# Decoupling the two spins with squares of Cholesky vectors: 6 electrons in 4 orbitals of S₃ as a chain with spacing 2.05 Å and an angle of 135°

S₃, as a chain with spacing 2.05 Å and an angle of 135°. It lies in the yz plane. We keep 6 electrons in 4 localized RHF/6-31G orbitals, and freeze the other 42. Filled in the mean field: 1 = σ(S2–S3), 2 = πx(S1–S2), 3 = p(S3). Empty: 4 = σ*(S2–S3). The exchange integrals (pq|pq) listed below are rounded up, to keep the repulsion positive.

H = Σ h_pq E_pq + ½ Σ (pq|rs) (E_pq E_rs − δ_qr E_ps), where E_pq = a†_p↑ a_q↑ + a†_p↓ a_q↓. It is defined by these rounded integrals, in units of 5 millihartree, with h_pq = h_qp and (pq|rs) = (qp|rs) = (rs|pq). Any others are zero.
h11 = −496, h22 = −328, h33 = −379, h44 = −358, h13 = −2, h14 = 2, h34 = −1
(11|11) = 105, (11|22) = 51, (11|33) = 68, (11|44) = 84, (22|22) = 71, (22|33) = 34, (22|44) = 45, (33|33) = 93, (33|44) = 73, (44|44) = 81
(12|12) = 2, (13|13) = 4, (14|14) = 21, (24|24) = 2, (34|34) = 4
(11|13) = 1, (11|14) = 8, (22|13) = −1, (22|14) = 10, (33|13) = 1, (33|14) = −16, (33|34) = −1, (44|13) = 1, (44|14) = −4
(12|24) = 1, (13|34) = −3

Proved bounds are rounded outwards, and the gaps between them come from the printed numbers. Means, estimates and other approximate numbers below are rounded one at a time, so a list of them can miss its exact total in the last digit, and one that shows as zero may just be small. The bounds and gains that are used to compare choices come from unrounded coefficients, so a proof with rounded ones can differ from them. Choices that are combined are tuned again together, so their gains do not simply add.

The aim is to bound the lowest energy E of 6 electrons from below. Every level has a state with three electrons of each spin. One spin then has 4 states, against 16 for both together. So the plan is to pay for the repulsion between opposite spins with squares, and to solve what is left for each spin exactly.

## A trial state

H is small enough to diagonalize numerically, so we use the ground state and its energy to choose a short trial state, allowing up to seven configurations and 26 determinants in all. For an upper bound, mix these configurations, where |22↑↓⟩ means a†_1↑ a†_1↓ a†_2↑ a†_2↓ a†_3↑ a†_4↓ acting on the vacuum, and so on:
φ1 = |2220⟩
φ2 = |0222⟩
φ3 = |22↑↓⟩ − |22↓↑⟩
φ4 = |2202⟩
The determinant |2220⟩ has the energy −2·496 − 2·328 − 2·379 + 105 + 71 + 93 + 4·51 + 4·68 + 4·34 − 2·2 − 2·4 = −1537. By the Slater–Condon rules, the lower triangle of ⟨φi|H + 1537|φj⟩ is
φ1: 0
φ2: 21, 248
φ3: −4, 0, 80
φ4: 4, 4, −2, 100
Take ψ = 50 φ1 − 4 φ2 + 2 φ3 − 2 φ4. Then ⟨ψ|H + 1537|ψ⟩ = −5232 and ⟨ψ|ψ⟩ = 2528, so E ≤ −1537 − 5232/2528 ≤ −1539.06.

## The repulsion between the spins

For one spin, let δn1 be the occupation of orbital 1 less its value in φ1, let T12 = a†_1 a_2 + a†_2 a_1, and so on, and let X_pq be δn_p for p = q and T_pq for p < q. Then
H = −575 + H↑ + H↓ + C, with C = Σ (pq|rs) X_pq↑ X_rs↓.
Here H↑ has all the terms that act only on up electrons, along with the mean field of the down electrons in φ1, and likewise H↓. Eliminate δn4, since the δn add up to zero, and factorize C by Cholesky's method, each time taking the largest remaining diagonal element among the T that excite φ1. With the vectors rounded, and their weights lowered to keep the rest positive,
C = 20.8 L1↑ L1↓ + 3.9 L2↑ L2↓ + 1.9 L3↑ L3↓ + C′
L1 = T14 + 0.57 δn1 + 0.67 δn2 − 0.57 δn3
L2 = T34 − 0.25 δn3 − 0.75 T13
L3 = T24 + 0.5 T12
Exact elimination shows that the matrix of C′ is positive too, so C′ is a sum of more such terms.

## The plain squares

The square (L↑ + L↓)² shows that L↑ L↓ ≥ −½ L↑² − ½ L↓². Using this for every term cancels the repulsion within each spin too, and leaves each spin the one-electron operator
F = −494.5 − 114 δn1 − 53.5 δn2 − 39.5 δn3 − 8 δn4 − T13 + 5 T14 − 2.5 T34
Its lowest eigenvalue, rounded down and checked in exact arithmetic, gives Onsager's bound, E ≥ −575 − 2·494.94 = −1564.88, which is about 25.82 below the upper bound. In φ1, each T_ia from a filled to an empty orbital has ⟨T_ia²⟩ = 1, so these squares have the mean Σ (ia|ia) = 21 + 2 + 4 = 27.

## Squares that nearly vanish

Let A be the anti-Hermitian partner of L, with a†_i a_a − a†_a a_i in place of each such T_ia, and no other terms. Then L + A annihilates φ1. For any w > 0 and any y,
w |L↑ + y A↑ + L↓/4w|² = ½ L↑ L↓ + w |L↑ + y A↑|² + L↓²/16w,
where |B|² = B†B, and the same square with the spins exchanged pays for the other half. The plain square has w = ¼ and y = 0. With y near 1, a larger w lowers φ1 less, but lowers the state that L excites more. Suppose that L has the weight K, and that the state excited by its first T lies Δ above φ1 in F. If nothing else mattered, the best values would be w = √(Δ² + K²)/4K and y = Δ/√(Δ² + K²), and would raise the bound by K + Δ − √(Δ² + K²).

That estimate takes each vector alone, and ignores all other states and terms. The last column is what each really adds to those above it, with every w and y tuned (computed, not proved).

| vector | K | Δ | estimated w | estimated gain | computed gain |
| --- | --- | --- | --- | --- | --- |
| L1 | 20.8 | 106 | 1.3 | 18.78 | 18.83 |
| L2 | 3.9 | 31.5 | 2.0 | 3.66 | 2.40 |
| L3 | 1.9 | 45.5 | 6.0 | 1.86 | 1.88 |

Treat L1, L2 and L3, and keep the plain squares for the rest. Each spin is then left with the matrix F − Σ K (w |L + y A|² + L²/16w − ½ L²). Rounding can spoil the best w and y, so for a proof we tune them three times, with different safety margins, and keep the best rounded set.
Tuning gives (w, y) = (1.14, 1.02) for L1, (w, y) = (0.51, 0.89) for L2 and (w, y) = (3.4, 1.03) for L3. With one spin's occupations written in a row, the diagonal elements of its matrix are then about
1110: −482.9, 1101: −473.7, 1011: −482.6, 0111: −482.4
Its lowest eigenvector has a weight of about 0.95 on the mean field, and its lowest eigenvalue is at least −483.39. So E ≥ −575 − 2·483.39 = −1541.78.

The lower bound is at most 2.72 below the upper bound. Evaluating each nonnegative part in ψ shows where that slack lies.

| part | slack |
| --- | --- |
| the squares for L1 | 0.43 |
| the squares for L2 | 0.81 |
| the squares for L3 | 0.10 |
| the plain squares for the rest of C | 0.64 |
| each spin's matrix, above its lowest eigenvalue | 0.73 |
| rounding of the total and of the rows above | 0.01 |

## Recentring

Each spin can now move away from the mean field without paying for the repulsion between the two spins' displacements. To make it pay, measure each X from a new centre x. Then
C = Σ (pq|rs) [(X↑ − x)_pq (X↓ − x)_rs + x_pq (X↑ + X↓ − x)_rs].
Treat the first term as before, with the same A, and give each spin its own linear term and half of the constant. The best centres are the means of the X in the lowest state, or mixture of states, that results.

In the present eigenvector, the largest means are about 0.05 for δn4, −0.08 for T14 and 0.43 for T34. A numerical search leads to the centres −0.01 for δn1, −0.02 for δn3, 0.03 for δn4, 0.02 for T13, −0.02 for T14 and 0.17 for T34.
Tuning gives (w, y) = (1.15, 0.98) for L1, (w, y) = (0.9, 0.98) for L2 and (w, y) = (3.5, 1) for L3. With one spin's occupations written in a row, the diagonal elements of its matrix are then about
1110: −482.8, 1101: −480.4, 1011: −482.0, 0111: −479.6
Its lowest eigenvector has a weight of about 0.99 on the mean field, and its lowest eigenvalue is at least −482.85. So E ≥ −575 − 2·482.85 = −1540.7.

The lower bound is at most 1.64 below the upper bound. Evaluating each nonnegative part in ψ shows where that slack lies.

| part | slack |
| --- | --- |
| the squares for L1 | 0.39 |
| the squares for L2 | 0.41 |
| the squares for L3 | 0.09 |
| the plain squares for the rest of C | 0.65 |
| each spin's matrix, above its lowest eigenvalue | 0.09 |
| rounding of the total and of the rows above | 0.01 |

## Result

So −1540.70 ≤ E ≤ −1539.06 is proved for this Hamiltonian. The window is 1.64 wide (about 8.2 millihartree), against the 2.06 by which the upper bound lies below the mean-field determinant. Diagonalizing in floating point gives E ≈ −1539.11, which isn't part of the proof.

# The same method for 6 electrons in 4 orbitals of S₃ as a chain with spacing 2.05 Å and an angle of 110°

S₃, as a chain with spacing 2.05 Å and an angle of 110°. It lies in the yz plane. We keep 6 electrons in 4 localized RHF/6-31G orbitals, and freeze the other 42. Filled in the mean field: 1 = σ(S2–S3), 2 = πx(S1–S2), 3 = p(S3). Empty: 4 = σ*(S2–S3). The exchange integrals (pq|pq) listed below are rounded up, to keep the repulsion positive.

H = Σ h_pq E_pq + ½ Σ (pq|rs) (E_pq E_rs − δ_qr E_ps), where E_pq = a†_p↑ a_q↑ + a†_p↓ a_q↓. It is defined by these rounded integrals, in units of 5 millihartree, with h_pq = h_qp and (pq|rs) = (qp|rs) = (rs|pq). Any others are zero.
h11 = −500, h22 = −336, h33 = −387, h44 = −362, h13 = 3, h14 = 7
(11|11) = 105, (11|22) = 53, (11|33) = 69, (11|44) = 85, (22|22) = 71, (22|33) = 37, (22|44) = 47, (33|33) = 93, (33|44) = 73, (44|44) = 80
(12|12) = 2, (13|13) = 4, (14|14) = 21, (24|24) = 2, (34|34) = 4
(11|14) = 6, (22|13) = −1, (22|14) = 9, (33|14) = −17, (44|14) = −4
(12|24) = 1, (13|34) = −3

The aim is to bound the lowest energy E of 6 electrons from below. Every level has a state with three electrons of each spin. One spin then has 4 states, against 16 for both together.

## A trial state

H is small enough to diagonalize numerically, so we use the ground state and its energy to choose a short trial state, allowing up to seven configurations and 26 determinants in all. For an upper bound, mix these configurations, where |2220⟩ means a†_1↑ a†_1↓ a†_2↑ a†_2↓ a†_3↑ a†_3↓ acting on the vacuum, and so on:
φ1 = |2220⟩
φ2 = |0222⟩
φ3 = |2202⟩
The determinant |2220⟩ has the energy −2·500 − 2·336 − 2·387 + 105 + 71 + 93 + 4·53 + 4·69 + 4·37 − 2·2 − 2·4 = −1553. By the Slater–Condon rules, the lower triangle of ⟨φi|H + 1553|φj⟩ is
φ1: 0
φ2: 21, 243
φ3: 4, 4, 103
Take ψ = 50 φ1 − 4 φ2 − 2 φ3. Then ⟨ψ|H + 1553|ψ⟩ = −4836 and ⟨ψ|ψ⟩ = 2520, so E ≤ −1553 − 4836/2520 ≤ −1554.91.

## The repulsion between the spins

For one spin, let δn1 be the occupation of orbital 1 less its value in φ1, let T12 = a†_1 a_2 + a†_2 a_1, and so on, and let X_pq be δn_p for p = q and T_pq for p < q. Then
H = −587 + H↑ + H↓ + C, with C = Σ (pq|rs) X_pq↑ X_rs↓.
Eliminate δn4, since the δn add up to zero, and factorize C by Cholesky's method, each time taking the largest remaining diagonal element among the T that excite φ1. With the vectors rounded, and their weights lowered to keep the rest positive,
C = 20.8 L1↑ L1↓ + 3.9 L2↑ L2↓ + 1.9 L3↑ L3↓ + C′
L1 = T14 + 0.48 δn1 + 0.62 δn2 − 0.62 δn3
L2 = T34 − 0.75 T13
L3 = T24 + 0.5 T12
Exact elimination shows that the matrix of C′ is positive too, so C′ is a sum of more such terms.

## The plain squares

The square (L↑ + L↓)² shows that L↑ L↓ ≥ −½ L↑² − ½ L↓². Using this for every term cancels the repulsion within each spin too, and leaves each spin the one-electron operator
F = −496.5 − 112 δn1 − 51.5 δn2 − 39.5 δn3 − 5.5 δn4 + T13 + 3 T14
Its lowest eigenvalue, rounded down and checked in exact arithmetic, gives Onsager's bound, E ≥ −587 − 2·496.59 = −1580.18, which is about 25.27 below the upper bound. In φ1, each T_ia from a filled to an empty orbital has ⟨T_ia²⟩ = 1, so these squares have the mean Σ (ia|ia) = 21 + 2 + 4 = 27.

## Squares that nearly vanish

The last column is what each really adds to those above it, with every w and y tuned (computed, not proved).

| vector | K | Δ | estimated w | estimated gain | computed gain |
| --- | --- | --- | --- | --- | --- |
| L1 | 20.8 | 106.5 | 1.3 | 18.79 | 18.51 |
| L2 | 3.9 | 34 | 2.2 | 3.68 | 3.73 |
| L3 | 1.9 | 46 | 6.1 | 1.86 | 1.72 |

Treat L1, L2 and L3, and keep the plain squares for the rest.
Tuning gives (w, y) = (1.2, 0.96) for L1, (w, y) = (0.96, 1.01) for L2 and (w, y) = (3.6, 0.97) for L3. With one spin's occupations written in a row, the diagonal elements of its matrix are then about
1110: −484.6, 1101: −483.1, 1011: −483.6, 0111: −482.8
Its lowest eigenvector has a weight of about 1.00 on the mean field, and its lowest eigenvalue is at least −484.62. So E ≥ −587 − 2·484.62 = −1556.24.

The lower bound is at most 1.33 below the upper bound.

| part | slack |
| --- | --- |
| the squares for L1 | 0.31 |
| the squares for L2 | 0.29 |
| the squares for L3 | 0.10 |
| the plain squares for the rest of C | 0.58 |
| each spin's matrix, above its lowest eigenvalue | 0.03 |
| rounding of the total and of the rows above | 0.02 |

We also tried measuring each X in the squares from a new centre, found by a numerical search. A proof with the new centres raises the bound by only about 0.02, so keep the simpler one.

## Result

So −1556.24 ≤ E ≤ −1554.91 is proved for this Hamiltonian. The window is 1.33 wide (about 6.7 millihartree), against the 1.91 by which the upper bound lies below the mean-field determinant. Diagonalizing in floating point gives E ≈ −1554.95, which isn't part of the proof.

# The same method for 6 electrons in 4 orbitals of S₃ as a chain with spacing 2.05 Å and an angle of 75°

S₃, as a chain with spacing 2.05 Å and an angle of 75°. It lies in the yz plane. We keep 6 electrons in 4 localized RHF/6-31G orbitals, and freeze the other 42. Filled in the mean field: 1 = σ(S2–S3), 2 = πx(S1–S2), 3 = p(S3). Empty: 4 = σ*(S2–S3). The exchange integrals (pq|pq) listed below are rounded up, to keep the repulsion positive.

H = Σ h_pq E_pq + ½ Σ (pq|rs) (E_pq E_rs − δ_qr E_ps), where E_pq = a†_p↑ a_q↑ + a†_p↓ a_q↓. It is defined by these rounded integrals, in units of 5 millihartree, with h_pq = h_qp and (pq|rs) = (qp|rs) = (rs|pq). Any others are zero.
h11 = −496, h22 = −352, h33 = −398, h44 = −368, h13 = 7, h14 = 15
(11|11) = 102, (11|22) = 55, (11|33) = 68, (11|44) = 83, (22|22) = 72, (22|33) = 43, (22|44) = 49, (33|33) = 97, (33|44) = 75, (44|44) = 81
(12|12) = 2, (13|13) = 3, (14|14) = 22, (24|24) = 1, (34|34) = 4
(11|13) = −1, (11|14) = 6, (11|34) = −1, (22|13) = −2, (22|14) = 6, (22|34) = 1, (33|14) = −18, (44|13) = −1, (44|14) = −5
(12|24) = 1, (13|34) = −3

The aim is to bound the lowest energy E of 6 electrons from below. Every level has a state with three electrons of each spin. One spin then has 4 states, against 16 for both together.

## A trial state

H is small enough to diagonalize numerically, so we use the ground state and its energy to choose a short trial state, allowing up to seven configurations and 26 determinants in all. For an upper bound, mix these configurations, where |2220⟩ means a†_1↑ a†_1↓ a†_2↑ a†_2↓ a†_3↑ a†_3↓ acting on the vacuum, and so on:
φ1 = |2220⟩
φ2 = |0222⟩
φ3 = |2202⟩
The determinant |2220⟩ has the energy −2·496 − 2·352 − 2·398 + 102 + 72 + 97 + 4·55 + 4·68 + 4·43 − 2·2 − 2·3 = −1567. By the Slater–Condon rules, the lower triangle of ⟨φi|H + 1567|φj⟩ is
φ1: 0
φ2: 22, 239
φ3: 4, 3, 88
Take ψ = 20 φ1 − 2 φ2 − φ3. Then ⟨ψ|H + 1567|ψ⟩ = −864 and ⟨ψ|ψ⟩ = 405, so E ≤ −1567 − 864/405 ≤ −1569.13.

## The repulsion between the spins

For one spin, let δn1 be the occupation of orbital 1 less its value in φ1, let T12 = a†_1 a_2 + a†_2 a_1, and so on, and let X_pq be δn_p for p = q and T_pq for p < q. Then
H = −603 + H↑ + H↓ + C, with C = Σ (pq|rs) X_pq↑ X_rs↓.
Eliminate δn4, since the δn add up to zero, and factorize C by Cholesky's method, each time taking the largest remaining diagonal element among the T that excite φ1. With the vectors rounded, and their weights lowered to keep the rest positive,
C = 21.8 L1↑ L1↓ + 3.9 L2↑ L2↓ + 0.9 L3↑ L3↓ + C′
L1 = T14 + 0.5 δn1 + 0.5 δn2 − 0.59 δn3
L2 = T34 − 0.25 δn1 + 0.25 δn2 − 0.75 T13
L3 = T24 + T12
Exact elimination shows that the matrix of C′ is positive too, so C′ is a sum of more such terms.

## The plain squares

The square (L↑ + L↓)² shows that L↑ L↓ ≥ −½ L↑² − ½ L↓². Using this for every term cancels the repulsion within each spin too, and leaves each spin the one-electron operator
F = −495.5 − 110.5 δn1 − 49.5 δn2 − 34 δn3 − 8 δn4 + 1.5 T13 + 3.5 T14
Its lowest eigenvalue, rounded down and checked in exact arithmetic, gives Onsager's bound, E ≥ −603 − 2·495.62 = −1594.24, which is about 25.11 below the upper bound. In φ1, each T_ia from a filled to an empty orbital has ⟨T_ia²⟩ = 1, so these squares have the mean Σ (ia|ia) = 22 + 1 + 4 = 27.

## Squares that nearly vanish

The last column is what each really adds to those above it, with every w and y tuned (computed, not proved).

| vector | K | Δ | estimated w | estimated gain | computed gain |
| --- | --- | --- | --- | --- | --- |
| L1 | 21.8 | 102.5 | 1.2 | 19.51 | 19.34 |
| L2 | 3.9 | 26 | 1.7 | 3.61 | 3.35 |
| L3 | 0.9 | 41.5 | 11.5 | 0.89 | 0.74 |

Treat L1, L2 and L3, and keep the plain squares for the rest.
Tuning gives (w, y) = (1.08, 0.96) for L1, (w, y) = (0.61, 0.96) for L2 and (w, y) = (2.9, 0.95) for L3. With one spin's occupations written in a row, the diagonal elements of its matrix are then about
1110: −483.9, 1101: −482.4, 1011: −469.2, 0111: −480.0
Its lowest eigenvector has a weight of about 1.00 on the mean field, and its lowest eigenvalue is at least −483.94. So E ≥ −603 − 2·483.94 = −1570.88.

The lower bound is at most 1.75 below the upper bound.

| part | slack |
| --- | --- |
| the squares for L1 | 0.31 |
| the squares for L2 | 0.52 |
| the squares for L3 | 0.10 |
| the plain squares for the rest of C | 0.70 |
| each spin's matrix, above its lowest eigenvalue | 0.11 |
| rounding of the total and of the rows above | 0.01 |

We also tried measuring each X in the squares from a new centre, found by a numerical search. A proof with the new centres raises the bound by only about 0.04, so keep the simpler one.

## Result

So −1570.88 ≤ E ≤ −1569.13 is proved for this Hamiltonian. The window is 1.75 wide (about 8.8 millihartree), against the 2.13 by which the upper bound lies below the mean-field determinant. Diagonalizing in floating point gives E ≈ −1569.17, which isn't part of the proof.

# The same method for 6 electrons in 5 orbitals of methylglyoxal with its C4–H9 bond stretched to 1.50 Å

Methylglyoxal (C₃H₄O₂, SMILES CC(=O)C=O, with its heavy atoms numbered from the left), with its C4–H9 bond stretched from 1.11 to 1.50 Å. Bond lengths in Å: C4–O5 1.20. We keep 6 electrons in 5 delocalized RHF/6-31G orbitals, named by their main parts, and freeze the other 32. Filled in the mean field: 1 = p(O5) − σ(C4–H9), 2 = π(C4–O5), 3 = p(O5) + σ(C4–H9). Empty: 4 = π*(C4–O5), 5 = σ*(C4–H9). The exchange integrals (pq|pq) listed below are rounded up, to keep the repulsion positive.

H = Σ h_pq E_pq + ½ Σ (pq|rs) (E_pq E_rs − δ_qr E_ps), where E_pq = a†_p↑ a_q↑ + a†_p↓ a_q↓. It is defined by these rounded integrals, in millihartree, with h_pq = h_qp and (pq|rs) = (qp|rs) = (rs|pq). Any others are zero.
h11 = −2779, h22 = −2908, h33 = −2603, h44 = −2471, h55 = −1955, h12 = 2, h13 = −319, h14 = −2, h15 = 158, h24 = 248, h25 = 3, h34 = 9, h35 = −295, h45 = −9
(11|11) = 489, (11|22) = 446, (11|33) = 462, (11|44) = 461, (11|55) = 460, (22|22) = 570, (22|33) = 455, (22|44) = 529, (22|55) = 348, (33|33) = 483, (33|44) = 434, (33|55) = 411, (44|44) = 563, (44|55) = 411, (55|55) = 565
(12|12) = 20, (13|13) = 181, (14|14) = 25, (15|15) = 100, (23|23) = 18, (24|24) = 166, (25|25) = 10, (34|34) = 19, (35|35) = 95, (45|45) = 22
(11|13) = 11, (11|14) = 1, (11|15) = −45, (11|24) = −7, (11|34) = −1, (11|35) = 50, (22|12) = −1, (22|13) = 122, (22|15) = −34, (22|24) = −93, (22|25) = −1, (22|34) = −3, (22|35) = 94, (22|45) = 4, (33|12) = −1, (33|13) = 71, (33|14) = −1, (33|15) = 12, (33|24) = −70, (33|25) = −1, (33|34) = −1, (33|35) = 41, (44|12) = 1, (44|13) = 51, (44|14) = 2, (44|15) = −77, (44|34) = −3, (44|35) = 92, (44|45) = 3, (55|12) = −1, (55|13) = −112, (55|15) = −31, (55|23) = 1, (55|24) = 69, (55|25) = 2, (55|34) = 2, (55|35) = −34, (55|45) = −2
(12|13) = −1, (12|14) = 6, (12|23) = 7, (12|24) = 1, (12|25) = −5, (12|34) = −18, (12|45) = −16, (13|14) = −1, (13|15) = 26, (13|23) = −1, (13|24) = −119, (13|25) = −2, (13|34) = −3, (13|35) = 74, (13|45) = 3, (14|15) = −2, (14|23) = −16, (14|24) = 2, (14|25) = −14, (14|34) = −7, (14|35) = 1, (14|45) = −16, (15|24) = −63, (15|25) = −2, (15|34) = 1, (15|35) = −62, (15|45) = −2, (23|25) = 8, (23|34) = −5, (23|45) = 3, (24|25) = 3, (24|34) = 2, (24|35) = −22, (24|45) = −1, (25|34) = 4, (25|45) = 11, (34|35) = −2, (34|45) = 15, (35|45) = 3

The aim is to bound the lowest energy E of 6 electrons from below. Every level has a state with three electrons of each spin. One spin then has 10 states, against 100 for both together.

## A trial state

H is small enough to diagonalize numerically, so we use the ground state and its energy to choose a short trial state, allowing up to seven configurations and 26 determinants in all. For an upper bound, mix these configurations, where |↑2↓02⟩ means a†_1↑ a†_2↑ a†_2↓ a†_3↓ a†_5↑ a†_5↓ acting on the vacuum, and so on:
φ1 = |22200⟩
φ2 = |20220⟩
φ3 = |22002⟩
φ4 = |↑2↓02⟩ − |↓2↑02⟩
φ5 = |02202⟩
φ6 = |↑↑2↓↓⟩ − 2|↑↓2↑↓⟩ + |↑↓2↓↑⟩ + |↓↑2↑↓⟩ − 2|↓↑2↓↑⟩ + |↓↓2↑↑⟩
φ7 = 2|2↑↑↓↓⟩ − |2↑↓↑↓⟩ − |2↑↓↓↑⟩ − |2↓↑↑↓⟩ − |2↓↑↓↑⟩ + 2|2↓↓↑↑⟩
The determinant |22200⟩ has the energy −2·2779 − 2·2908 − 2·2603 + 489 + 570 + 483 + 4·446 + 4·462 + 4·455 − 2·20 − 2·181 − 2·18 = −10024. By the Slater–Condon rules, the lower triangle of ⟨φi|H + 10024|φj⟩ is
φ1: 0
φ2: 166, 831
φ3: 95, 0, 1120
φ4: 124, 0, −466, 2754
φ5: 100, 0, 181, −346, 1320
φ6: −378, −282, 0, 150, −282, 14076
φ7: 156, 132, 132, −378, 0, 60, 12516
Take ψ = 100 φ1 − 18 φ2 − 10 φ3 − 7 φ4 − 7 φ5 + 2 φ6 − φ7. Then ⟨ψ|H + 10024|ψ⟩ = −681858 and ⟨ψ|ψ⟩ = 10631, so E ≤ −10024 − 681858/10631 ≤ −10088.1.

## The repulsion between the spins

For one spin, let δn1 be the occupation of orbital 1 less its value in φ1, let T12 = a†_1 a_2 + a†_2 a_1, and so on, and let X_pq be δn_p for p = q and T_pq for p < q. Then
H = −4268 + H↑ + H↓ + C, with C = Σ (pq|rs) X_pq↑ X_rs↓.
Eliminate δn5, since the δn add up to zero, and factorize C by Cholesky's method, each time taking the largest remaining diagonal element among the T that excite φ1. With the vectors rounded, and their weights lowered to keep the rest positive,
C = 164 L1↑ L1↓ + 90 L2↑ L2↓ + 24 L3↑ L3↓ + 24 L4↑ L4↓ + 16 L5↑ L5↓ + 2 L6↑ L6↓ + C′
L1 = T24 − 0.46 δn1 − 0.98 δn2 − 0.84 δn3 − 0.42 δn4 + 0.01 T12 − 0.72 T13 + 0.01 T14 − 0.38 T15 + 0.02 T25 + 0.01 T34 − 0.13 T35 − 0.01 T45
L2 = T35 + 0.8 δn1 + 1.16 δn2 + 0.62 δn3 + 1.27 δn4 + 0.64 T13 + 0.01 T14 − 0.76 T15 − 0.01 T24 − 0.02 T34 + 0.03 T45
L3 = T14 + 0.04 δn1 + 0.02 δn2 − 0.01 δn3 + 0.06 δn4 + 0.24 T12 − 0.02 T13 − 0.03 T15 − 0.64 T23 + 0.01 T24 − 0.56 T25 − 0.28 T34 + 0.01 T35 − 0.64 T45
L4 = T15 + 0.5 δn1 + 0.63 δn2 + 1.36 δn3 + 0.61 δn4 + 0.03 T12 + 1.02 T13 − 0.02 T23 − 0.06 T24 − 0.05 T25 − 0.07 T35 − 0.04 T45
L5 = T34 − 0.03 δn1 − 0.07 δn2 − 0.03 δn3 − 0.1 δn4 − 0.96 T12 − 0.05 T13 − 0.02 T14 − 0.54 T23 + 0.02 T24 + 0.01 T25 + 0.63 T45
L6 = T25 + 0.28 δn1 + 0.53 δn2 + 0.54 δn3 + 0.4 δn4 − 0.69 T12 + 0.56 T13 − 0.25 T14 + 0.02 T15 − 0.23 T23 − 0.09 T24 + 0.02 T34 + 0.2 T35 + 0.97 T45
Exact elimination shows that the matrix of C′ is positive too, so C′ is a sum of more such terms.

## The plain squares

The square (L↑ + L↓)² shows that L↑ L↓ ≥ −½ L↑² − ½ L↓². Using this for every term cancels the repulsion within each spin too, and leaves each spin the one-electron operator
F = −3085.5 − 392.5 δn1 − 358 δn2 − 201 δn3 − 20.5 δn4 + 87 δn5 − T12 + 79 T13 − 1.5 T14 + 35.5 T15 − 0.5 T23 − 51.5 T24 − T25 + 47 T35 − T45
Its lowest eigenvalue, rounded down and checked in exact arithmetic, gives Onsager's bound, E ≥ −4268 − 2·3105.5 = −10479, which is about 390.9 below the upper bound. In φ1, each T_ia from a filled to an empty orbital has ⟨T_ia²⟩ = 1, so these squares have the mean Σ (ia|ia) = 25 + 100 + 166 + 10 + 19 + 95 = 415.

## Squares that nearly vanish

The last column is what each really adds to those above it, with every w and y tuned (computed, not proved).

| vector | K | Δ | estimated w | estimated gain | computed gain |
| --- | --- | --- | --- | --- | --- |
| L1 | 164 | 337.5 | 0.6 | 126.3 | 142.0 |
| L2 | 90 | 288 | 0.8 | 76.3 | 96.7 |
| L3 | 24 | 372 | 3.9 | 23.2 | 24.8 |
| L4 | 24 | 479.5 | 5.0 | 23.4 | 25.4 |
| L5 | 16 | 180.5 | 2.8 | 15.3 | 8.9 |
| L6 | 2 | 445 | 55.6 | 2.0 | 1.8 |

Treat L1, L2, L3, L4 and L5, and keep the plain squares for the rest.
Tuning gives (w, y) = (0.38, 0.93) for L1, (w, y) = (0.49, 0.93) for L2, (w, y) = (0.54, 1.14) for L3, (w, y) = (0.53, 1.3) for L4 and (w, y) = (0.76, 0.93) for L5. With one spin's occupations written in a row, the lowest diagonal elements of its matrix are then about
11100: −2942, 11010: −2936, 10110: −2870, 01110: −2750, 11001: −2902, 01101: −2733, 10011: −2871, 01011: −2831
Its lowest eigenvector has a weight of about 0.79 on the mean field, and its lowest eigenvalue is at least −2956.6. So E ≥ −4268 − 2·2956.6 = −10181.2.

The lower bound is at most 93.1 below the upper bound.

| part | slack |
| --- | --- |
| the squares for L1 | 19.7 |
| the squares for L2 | 7.6 |
| the squares for L3 | 8.1 |
| the squares for L4 | 6.6 |
| the squares for L5 | 3.8 |
| the plain squares for the rest of C | 11.6 |
| each spin's matrix, above its lowest eigenvalue | 35.8 |
| rounding of the total and of the rows above | −0.1 |

## Recentring

Each spin can now move away from the mean field without paying for the repulsion between the two spins' displacements. To make it pay, measure each X from a new centre x.

In the present eigenvector, the largest means are about −0.15 for T15, 0.54 for T24 and −0.55 for T35. With every vector treated, and the centres tuned to suit, going back to the plain square would lose about 1.2 for L6 (computed, not proved). So treat the same vectors as before. For that choice, a numerical search leads to the centres −0.05 for δn2, −0.07 for δn3, 0.05 for δn4, 0.07 for δn5, −0.01 for T13, −0.01 for T23, −0.02 for T24, 0.01 for T25, −0.01 for T34, −0.01 for T35 and −0.02 for T45.
Tuning gives (w, y) = (0.46, 0.79) for L1, (w, y) = (0.61, 0.92) for L2, (w, y) = (1.01, 0.95) for L3, (w, y) = (0.59, 0.92) for L4 and (w, y) = (0.51, 0.92) for L5. With one spin's occupations written in a row, the lowest diagonal elements of its matrix are then about
11100: −2936, 11010: −2934, 10110: −2860, 01110: −2796, 11001: −2919, 10011: −2876, 01011: −2864, 00111: −2730
Its lowest eigenvector has a weight of about 0.96 on the mean field, and its lowest eigenvalue is at least −2938.6. So E ≥ −4268 − 2·2938.6 = −10145.2.

The lower bound is at most 57.1 below the upper bound.

| part | slack |
| --- | --- |
| the squares for L1 | 16.3 |
| the squares for L2 | 4.4 |
| the squares for L3 | 5.4 |
| the squares for L4 | 4.1 |
| the squares for L5 | 4.7 |
| the plain squares for the rest of C | 11.8 |
| each spin's matrix, above its lowest eigenvalue | 10.3 |
| rounding of the total and of the rows above | 0.1 |

## Result

So −10145.2 ≤ E ≤ −10088.1 is proved for this Hamiltonian. The window is 57.1 millihartree wide, against the 64.1 by which the upper bound lies below the mean-field determinant. Diagonalizing in floating point gives E ≈ −10093.9, which isn't part of the proof.